Weighted clusters for the spin-1/2 Heisenberg model in a field on the hyperhoneycomb lattice, J = (1, 1), h = 0.6

Spins 1/2 sit on the infinite hyperhoneycomb lattice (the three-coordinated net (10,3)-b). Its 3D cell has four sites (A1 to A4), and A2(0,1,0) is A2 shifted by (0,1,0) cells. Each cell's six bonds form two symmetry classes:
class 1, J₁ = 1: A1–A4, A2–A3 (making dimers)
class 2, J₂ = 1: A1–A2, A1–A2(0,1,0), A3–A4(0,0,−1), A3–A4(1,0,−1) (making chains)
H = Σ J Sᵢ·Sⱼ − h Σ Sᶻᵢ counts each bond once, with h = 0.6 and ħ = 1. Bound the ground-state energy per site, e.

Bounds are rounded outwards (lower ones down, upper ones up), and a tiny safety margin can shift even round values. Unless stated otherwise, gaps and percentages come from the printed numbers.

Let c₁, c₂ be the means of ⟨S·S⟩ over each class and m that of ⟨Sᶻ⟩ over the sites. Then e = 0.5 c₁ + c₂ − 0.6 m. Let each bond take the field 0.2 |J| from each end. One bond splits by its total Sᶻ, with levels −0.75, 0.25, 0.05, 0.45. Term by term, e ≥ −(3/2) × 0.75 = −1.1250.

Any state bounds e from above. These repeat a unit along the given cell vectors, perhaps with commuting or disjoint gates on top, so that interval arithmetic can evaluate them on the infinite lattice.
optimized unit | repeated by | e ≤
four unentangled spins | (1,0,0) (0,1,0) (0,0,1) | −0.405 + 10⁻⁶
four spins with 6 commuting gates exp(−iθSᶻSᶻ), one a bond, in local axes | (1,0,0) (0,1,0) (0,0,1) | −0.5380
one 12-site cluster | (1,2,−1) (1,0,0) (0,1,1) | −0.5108
one 12-site cluster joined by three 4-site gates | (1,2,−1) (1,0,0) (0,1,1) | −0.5547

For Anderson's cluster bound, spread one cell's total couplings, 2 for c₁, 4 for c₂ and −2.4 for m, over the matching terms in a cluster, to make an operator W. Averaged over its symmetry copies, ⟨W⟩ = 4e in the ground state, so e ≥ λ/4 for its lowest eigenvalue λ. The weights can be tuned, and other terms added with weights that cancel over equivalent places, since neither changes that average. These are six of 39 clusters tried with tuned weights, each the best trade-off of bound and simplicity in its size range, except IV, picked as a weaker contrast:
I, A1 with its three neighbours: A1, A4, A2, A2(0,1,0)
II, A1 with two of its three neighbours and four further sites: A1, A2, A2(0,1,0), A3, A3(0,1,0), A1(0,1,0), A1(0,−1,0)
III, A1 with its three neighbours and four further sites: A1, A4, A2, A2(0,1,0), A3, A3(0,1,0), A1(0,1,0), A1(0,−1,0)
IV, a class-1 bond with its four neighbours and four further sites: A1, A4, A2, A2(0,1,0), A3(0,0,1), A3(−1,0,1), A1(0,1,0), A1(0,−1,0), A4(1,0,0), A4(−1,0,0)
V, A1 with its three neighbours and eight further sites: A1, A4, A2, A2(0,1,0), A3, A3(0,1,0), A3(0,0,1), A3(−1,0,1), A1(0,1,0), A1(0,−1,0), A4(1,0,0), A4(−1,0,0)
VI, a class-1 bond with its four neighbours and eight further sites: A1, A4, A2, A2(0,1,0), A3(0,0,1), A3(−1,0,1), A1(0,1,0), A1(0,−1,0), A4(1,0,0), A4(−1,0,0), A3, A2(0,0,1), A3(0,1,0), A2(−1,0,1)

The table has certified lower bounds on e, with the number of free weights in brackets. The gap is from a row's best bound to the best trial state's energy, relative to that energy's magnitude, 0.5547.
cluster | sites | bonds by class | equal weights | tuned weights | added pair terms | added three-site terms | gap | seconds
I | 4 | 1+2 | −0.7751 | −0.6463 (2) | none free | none free | 17% | 0.2
II | 7 | 2+4 | −0.7421 | −0.6312 (4) | −0.6150 (10) | −0.6138 (23) | 11% | 0.6
III | 8 | 3+4 | −0.6993 | −0.6159 (6) | −0.6072 (18) | −0.6028 (58) | 8.7% | 2
IV | 10 | 1+8 | −0.7716 | −0.6200 (3) | −0.6051 (7) | −0.6023 (15) | 8.6% | 2
V | 12 | 3+8 | −0.7067 | −0.5993 (10) | −0.5888 (40) | −0.5839 (168)* | 5.3% | 52
VI | 14 | 5+8 | −0.6918 | −0.5936 (5) | −0.5847 (17) | not run | 5.4% | 12
A * marks a search that stopped early. On V, tuned weights close 71% of the gap from −0.7067, added pair terms 6.9% and added three-site terms 3.2%.

Number the sites of VI from 1 to 14. Each row's terms share its weight evenly.
for | terms | equal weight | mean in a ground state of that W | tuned weight
c₁ | 1–2 | 0.4 | 0.036 | 1.16
c₁ | 3–11, 4–13, 5–12, 6–14 | 1.6 | −0.359 | 0.84
c₂ | 1–3, 1–4, 2–5, 2–6 | 2 | −0.385 | 3.13
c₂ | 3–8, 4–7, 5–9, 6–10 | 2 | −0.461 | 0.87
m | 1, 2 | −12/35 | 0.318 | −1.2
m | 3, 4, 5, 6 | −24/35 | −0.224 | −0.97
m | 7, 8, 9, 10 | −24/35 | 0.380 | −0.12
m | 11, 12, 13, 14 | −24/35 | 0.434 | −0.11
Equal weights let m be −0.224 on site 3 but 0.434 on the equivalent site 11. Tuning gives these two terms the weights −0.24 and −0.028, and both means become 0.062 in a mixture of the tuned W's lowest states. For total Sᶻ = −1, 0, 1, 2, 3, W's lowest levels are −2.3522, −2.3735, −2.3744, −2.3578, −2.3141, and no other sector goes below the least of them. With these rounded weights, interval Cholesky factorization proves W ≥ −2.3745, so e ≥ −0.5937. The table's −0.5936 comes from a separate certificate, with the weights tuned to seven decimals.

That optimum still tells apart operators that the lattice makes equivalent. Added terms equalize the sets (a), (b) and (c) in turn, each the best of up to four tried, using five of the twelve further free weights.
set | added terms | mean just before its turn | weight
(a) | SˣSˣ + SʸSʸ on 1–5, 1–6, 2–3, 2–4 | 0.140 | −0.34
(a) | SˣSˣ + SʸSʸ on 1–11, 1–13, 2–12, 2–14 | 0.155 | −0.24
(a) | SˣSˣ + SʸSʸ on 7–13, 8–11, 9–12, 10–14 | 0.234 | 0.58
(b) | Sᶻ₁Sᶻ₅, Sᶻ₁Sᶻ₆, Sᶻ₂Sᶻ₃, Sᶻ₂Sᶻ₄ | 0.049 | −0.19
(b) | Sᶻ₁Sᶻ₁₁, Sᶻ₁Sᶻ₁₃, Sᶻ₂Sᶻ₁₂, Sᶻ₂Sᶻ₁₄ | 0.056 | −0.14
(b) | Sᶻ₇Sᶻ₁₃, Sᶻ₈Sᶻ₁₁, Sᶻ₉Sᶻ₁₂, Sᶻ₁₀Sᶻ₁₄ | 0.113 | 0.33
(c) | SˣSˣ + SʸSʸ on 1–9, 1–10, 2–7, 2–8 | −0.134 | 0.11
(c) | SˣSˣ + SʸSʸ on 3–13, 4–11, 5–14, 6–12 | −0.144 | −0.11
The eight earlier weights are now 1.02, 0.98, 2.99, 1.01, −1.07, −1, −0.17, −0.16. With this rounding, W ≥ −2.3400, so e ≥ −0.5850, a gain of 0.0087. With unrounded weights, the three steps bring 66%, 32% and 2% of the gain. The table's −0.5847 comes from a separate certificate, with all 17 free weights tuned to seven decimals.

The best lower bound is the table's entry for V with added three-site terms, whose certificate isn't printed. So −0.5839 ≤ e ≤ −0.5547, which is 0.1497 to 0.1789 below the unentangled state's −0.405. Diagonalizing 16 sites with periods (2,0,0) (1,0,−1) (0,2,0) gives an uncertified −0.5829.
uncertified mean | optimum of cluster V | best trial state | difference × coefficient in e
c₁ | −0.3678 | −0.3487 | 0.0096
c₂ | −0.3622 | −0.3404 | 0.0218
m | 0.0628 | 0.0667 | −0.0023
The last column adds up to 0.0291, which differs from cluster V's gap of 0.0292 owing to rounding.

Retuning cluster V, without added terms, at other values of h gives these bounds, beside its uncertified means:
h | e ≥ | c₁ | c₂ | m
0 | −0.5806 | −0.39 | −0.38 | 0.00
0.2 | −0.5826 | −0.39 | −0.38 | 0.02
0.4 | −0.5887 | −0.39 | −0.38 | 0.04
0.8 | −0.6145 | −0.37 | −0.36 | 0.08
1 | −0.6334 | −0.36 | −0.35 | 0.11
1.4 | −0.6860 | −0.32 | −0.31 | 0.16
Used as a trial state at another h, the original ground state has energy e + (−m)(h − 0.6), which can't be below that row's bound. Since e ≤ −0.5547, h = 1.4 gives m ≤ (−0.6860 + 0.5547)/(−0.8) ≤ 0.165 and h = 0 gives m ≥ (−0.5806 + 0.5547)/0.6 ≥ −0.044.